Classical Heisenberg spins on the pyrochlore lattice, with J₁, J₃ and J₃′

The infinite pyrochlore lattice has sites (0,0,0), (1,1,0), (1,0,1), (0,1,1), repeated with periods (2,2,0), (2,0,2) and (0,2,2), with metric R² = x² + y² + z². Each site has a classical unit vector S in three dimensions, and H = Σ J Sᵢ·Sⱼ, counting each pair once, with couplings labelled by symmetry class.

class | R² | example | pairs per site
1 | 2 | (0,0,0) to (1,1,0) | 3
3 | 8 | (0,0,0) to (−2,2,0), no site at its midpoint | 3
3′ | 8 | (0,0,0) to (2,2,0), a site at its midpoint | 3

Bound the ground-state energy per site, E₀, for (J₁, J₃, J₃′) = (8, 1, −1), (3, 1, −2), (20, 13, 4) and (3, 1, 1).

Decimal bounds are rounded outwards (lower ones down, upper ones up). Gaps come from the printed bounds.

The Luttinger–Tisza method relaxes |S| = 1 on every site to ⟨|S|²⟩ = 1 on average. The energy is then a quadratic form in Fourier modes, so E₀ ≥ min λ(k), where λ is the lowest eigenvalue of Λ = ½ Σ J e^(ik·r), summed over the separations r from one sublattice to another. Here k·r = ux + vy + wz, and the sublattices are those of (0,0,0), (0,1,1), (1,0,1) and (1,1,0). The nonzero upper entries are
Λ₁₁ = J₃(cos(2u−2w) + cos(2u−2v) + cos(2v−2w)) + J₃′(cos(2u+2v) + cos(2u+2w) + cos(2v+2w))
Λ₁₂ = J₁ cos(v+w)
Λ₁₃ = J₁ cos(u+w)
Λ₁₄ = J₁ cos(u+v)
Λ₂₂ = J₃(cos(2u+2v) + cos(2u+2w) + cos(2v−2w)) + J₃′(cos(2u−2w) + cos(2u−2v) + cos(2v+2w))
Λ₂₃ = J₁ cos(u−v)
Λ₂₄ = J₁ cos(u−w)
Λ₃₃ = J₃(cos(2u+2v) + cos(2u−2w) + cos(2v+2w)) + J₃′(cos(2u+2w) + cos(2u−2v) + cos(2v−2w))
Λ₃₄ = J₁ cos(v−w)
Λ₄₄ = J₃(cos(2u+2w) + cos(2u−2v) + cos(2v+2w)) + J₃′(cos(2u+2v) + cos(2u−2w) + cos(2v−2w))

Symmetric points of the zone, with some exact eigenvalues, are:
k₁ = (0°, 0°, 0°): 3J₃ + 3J₃′ − J₁ (×3), 3J₁ + 3J₃ + 3J₃′
k₂ = (90°, 0°, 0°): −J₁ − J₃ − J₃′ (×2), J₁ − J₃ − J₃′ (×2)
k₃ = (90°, 45°, 0°): −J₁ − J₃ − J₃′ (×2), J₁ − J₃ − J₃′ (×2)
k₄ = (45°, 45°, 45°): 3J₃ − 3J₃′, J₃′ − J₁ − J₃ (×2), 2J₁ − J₃ + J₃′

For (8, 1, −1), in terms of each class's mean C = ⟨Sᵢ·Sⱼ⟩, the energy per site is E = 24C₁ + 3C₃ − 3C₃′ ≥ −30. A squared sum of the spins a, b, c, … of a cluster is never negative, and averaging it over the cluster's symmetry images constrains these means. Brackets give the classes of its pairs. Elaborate squares can do better than simple ones, but are listed only where they match the best bound from λ.
On the regular tetrahedron a (0,0,0), b (1,1,0), c (1,0,1), d (0,1,1) [all pairs in class 1], ⟨|a + b + c + d|²⟩ = 4 + 12C₁, so L₁ = 1 + 3C₁ ≥ 0.
On the regular tetrahedron a (0,0,0), b (2,2,0), c (2,0,2), d (0,2,2) [bc, bd, cd in class 3; ab, ac, ad in 3′], ⟨|b + c + d − a|²⟩ = 4 + 6C₃ − 6C₃′, so L₂ = 2 + 3C₃ − 3C₃′ ≥ 0. So E + 10 = 8L₁ + L₂ ≥ 0.
In floating point, λ = −8, −8, −8, −10 at the symmetric points. The least found is −10, at k₄.
Collinear spins at azimuth k·r + φ on the site at r (one φ for each sublattice), with k = (0°, 0°, 0°), φ = (0°, 180°, 180°, 0°), all at polar angle 90° (as whenever none is given), have C = (−1/3, 1, 1) and E = −8. Noncoplanar spins with k = (45°, 45°, −45°), φ = (0°, −120°, 120°, 0°) and polar angles (72.1°, 72.1°, 72.1°, 180°) have C = (−0.332827, 0.094468, 0.547234) and E ≤ −9.3461. Coplanar spins with periods (2,0,2), (2,4,−2), (−2,4,2), pointing along [−1,−1,1] at (0,0,0), (5,1,0), (3,2,1), (1,3,2); [1,1,−1] at (1,1,0), (4,0,0), (3,3,0), (1,2,3); [1,−1,1] at (1,0,1), (0,2,2), (4,1,1), (2,3,1); [−1,1,−1] at (0,1,1), (2,2,0), (5,0,1), (0,3,3), have C = (−1/3, −1/3, 1/3) and E = −10. So E₀ = −10. Relative to the size of the upper bound, the gaps were 200% (bonds) and 0 (squares). The lower bound used only ⟨|S|²⟩ = 1, so it holds for every mode. The uniform mode has eigenvalue 24, so at magnetization M, E ≥ −10 + 34M², and a field h ≥ 68, which adds −hM, saturates the spins.

For (3, 1, −2), E = 9C₁ + 3C₃ − 6C₃′ ≥ −18.
On the sites of L₂, L₃ = ⟨|b + c + d − 2a|²⟩ = 7 + 6C₃ − 12C₃′ ≥ 0. So E + 13/2 = 3L₁ + (1/2)L₃ ≥ 0.
Here λ = −6, −2, −2, −6 at the symmetric points. The least found is −13/2, at k = (30°, 30°, 0°). The eigenvector there would need |S|² = (0, 2, 2, 0) on the sublattices.
Collinear spins with k = (0°, 0°, 0°), φ = (0°, 180°, 180°, 0°) have C = (−1/3, 1, 1) and E = −6. Noncoplanar spins with k = (30°, 30°, 0°), φ = (0°, 0°, 180°, 0°) and polar angles (0°, 90°, 90°, 180°) have C = (−1/3, 7/12, 5/6) and E = −25/4. So −13/2 ≤ E₀ ≤ −25/4. The gaps were 188% (bonds) and 4.0% (squares).

For (20, 13, 4), E = 60C₁ + 39C₃ + 12C₃′ ≥ −111.
On (0,0,0), (−2,2,0), (−2,0,2) [all pairs in class 3], ⟨|a + b + c|²⟩ = 3 + 6C₃, so L₄ = 1 + 2C₃ ≥ 0.
On the sites of L₂, ⟨|a + b + c + d|²⟩ = 4 + 6C₃ + 6C₃′, so L₅ = 2 + 3C₃ + 3C₃′ ≥ 0. So E + 83/2 = 20L₁ + (27/2)L₄ + 4L₅ ≥ 0.
Here λ = 31, −37, −37, −29 at the symmetric points. The least found is −40.1154, at k = (65.4°, 65.4°, 0°). A grid of N steps along each reciprocal period misses at most B(2π/N)²/8, where B sums bounds on Λ's second derivatives in those phases. With B = 105, the grids N = 8, 64, 8192 (refined only where needed, in interval arithmetic) have the least λ = −40.0416, −40.1055, −40.11538, and so prove E₀ ≥ −48.2, −40.24, −40.1154, in 2 s. The eigenvector there would need |S|² = (0, 2, 2, 0) on the sublattices.
Coplanar spins with k = (180°, 0°, 90°), φ = (0°, 0°, 0°, 0°) have C = (−1/3, −1/3, −1/3) and E = −37. So −40.1154 ≤ E₀ ≤ −37. The gaps were 200% (bonds), 12% (squares) and 8.4% (Luttinger–Tisza).

For (3, 1, 1), E = 9C₁ + 3C₃ + 3C₃′ ≥ −15. Better, E + 5 = 3L₁ + L₅ ≥ 0.
Here λ = 3, −5, −5, −3 at the symmetric points. The least found is −5, at k₂ and k₃.
Coplanar spins with k = (0°, −90°, 0°), φ = (0°, 180°, 180°, 0°) have C = (−1/3, −1/3, −1/3) and E = −5. So E₀ = −5. The gaps were 200% (bonds) and 0 (squares).